A particle in a polyomino of 14 squares with one partition

· · A B C ·
D E F G H I
J K L M N ·

A to N are unit squares. A wall of zero thickness stands between D and J. Bound the lowest eigenvalue λ of the continuum −∇² in the lettered region, with ψ = 0 on its walls. How is the kinetic energy shared between the directions?

Bounds, including the ranges in percent, are rounded outwards (lower ones down, upper ones up). Gaps and those ranges come from the printed bounds.

Enlarging the region lowers λ, so the enclosing 6×3 box gives λ ≥ π²(1/36 + 1/9) ≥ 1.370. Rounding it into a disc of the same area 14 also lowers it (Faber–Krahn), so λ ≥ 2.4048²π/14 ≥ 1.297. Along a wall-to-wall chord of length ℓ, the kinetic energy is at least π²/ℓ² per unit probability. Summed over the axis-parallel chords through a point, 1/ℓ² is 1/36 + 1/9 = 5/36 in F, G and H; 1/25 + 1/9 = 34/225 in L, M and N; 1/9 + 1/9 = 2/9 in A, B and C; 1/36 + 1/4 = 5/18 in E; 1/25 + 1/4 = 29/100 in K; 1/36 + 1 = 37/36 in D and I; and no less in J. So λ ≥ 5π²/36 ≥ 1.370.

The inscribed 3×3 rectangle ABCFGHLMN gives λ ≤ 2π²/9 ≤ 2.194. A better trial state mixes the normalized ground states of two rectangles, each extended by zero: u₁ on ABCFGHLMN (3×3, level 2.194) and u₂ on EFGHKLMN (4×2, level 3.085). Where they overlap, (∫uᵢuⱼ, ∫∇uᵢ·∇uⱼ) is (0.722, 1.24) for u₁u₂. These are rounded to the safe side, and ψ = 10u₁ + 3u₂ has ∫ψ² ≥ 152.32 and ∫|∇ψ|² ≤ 321.565, so λ ≤ 2.112.

Hersch's method gives each shared edge its own number p, and adds p∫ψ² over that edge to the energy on one side and −p∫ψ² on the other, which changes nothing in total. Each square then separates into intervals with these Robin coefficients at their ends (∞ at walls), and λ is at least the lowest square's level. The table gives each interval's two coefficients and its ground state, with rounded constants and coordinates measured within the square, and adds up the exact levels, each rounded down.

square | x ends: ground state | y ends: ground state | level ≥
A | (∞, −0.27): sin(1.38x) | (−1.03, ∞): sinh(0.301(1−y)) | 1.896 − 0.091 = 1.805
B | (0.27, 0.52): cos(0.854x − 0.31) | (−0.61, ∞): sin(1.04(1−y)) | 0.728 + 1.082 = 1.810
C | (−0.52, ∞): sin(1.14(1−x)) | (−0.83, ∞): sin(0.702(1−y)) | 1.309 + 0.492 = 1.801
D | (∞, −2.85): sinh(2.83x) | (∞, ∞): sin(πy) | −8.011 + 9.869 = 1.858
E | (2.85, −1.25): sinh(1.15x + 0.43) | (0.35, ∞): sin(1.77(1−y)) | −1.316 + 3.120 = 1.804
F | (1.25, −0.24): sin(0.725x + 0.53) | (0.47, 1.03): cos(1.13y − 0.39) | 0.526 + 1.281 = 1.807
G | (0.24, 0.57): cos(0.859x − 0.27) | (0.57, 0.61): cos(1.04y − 0.50) | 0.737 + 1.072 = 1.809
H | (−0.57, 2.85): sin(0.607(1−x) + 0.21) | (0.81, 0.83): cos(1.20y − 0.59) | 0.368 + 1.438 = 1.806
I | (−2.85, ∞): sinh(2.83(1−x)) | (∞, ∞): sin(πy) | −8.011 + 9.869 = 1.858
J | (∞, −2.85): sinh(2.83x) | (∞, ∞): sin(πy) | −8.011 + 9.869 = 1.858
K | (2.85, −0.7): sin(0.300x + 0.10) | (∞, −0.35): sin(1.31y) | 0.090 + 1.715 = 1.805
L | (0.7, −0.15): cos(0.612x − 0.85) | (∞, −0.47): sin(1.20y) | 0.374 + 1.431 = 1.805
M | (0.15, 0.54): cos(0.788x − 0.19) | (∞, −0.57): sin(1.09y) | 0.621 + 1.184 = 1.805
N | (−0.54, ∞): sin(1.12(1−x)) | (∞, −0.81): sin(0.741y) | 1.259 + 0.548 = 1.807

Hence λ ≥ 1.801, set by C. Subdividing tightens this. Each row below uses the optimal p on its grid for the lower bound, and Rayleigh–Ritz with piecewise biquadratic functions for the upper one. Graded parts grow as 1:3:5:… from both ends.

parts per side | numbers p | functions | lower | upper | gap/upper | time
1 | 18 | 37 | 1.808 | 1.899 | 4.8% | 6 ms
2 equal | 92 | 185 | 1.835 | 1.888 | 2.8% | 20 ms
4 equal | 408 | 817 | 1.857 | 1.883 | 1.4% | 40 ms
8 equal | 1712 | 3425 | 1.868 | 1.881 | 0.69% | 0.1 s
8 graded | 1712 | 3425 | 1.8738 | 1.8795 | 0.30% | 0.1 s
16 graded | 7008 | 14017 | 1.8775 | 1.8792 | 0.090% | 0.7 s

The certificate's 1.801 closes 85% of the gap between the chords' 1.370 and the upper bound 1.8792.

Let T be the ground state's kinetic energy along the x axis. Multiplying that term by t is the same as dividing lengths along the axis by √t, and the new level is at most 1.8792 + (t − 1)T.

t | lower | upper | hence
0.25 | 1.3266 | 1.3273 | T ≤ 0.737
0.64 | 1.6285 | 1.6303 | T ≤ 0.697
0.81 | 1.7484 | 1.7507 | T ≤ 0.689
1.21 | 2.0119 | 2.0153 | T ≥ 0.631
1.44 | 2.1541 | 2.1583 | T ≥ 0.624
4 | 3.488 | 3.501 | T ≥ 0.536

With 1.8775 ≤ λ ≤ 1.8792, T is 33% to 37% of λ along x (the best trial state has 35.2%).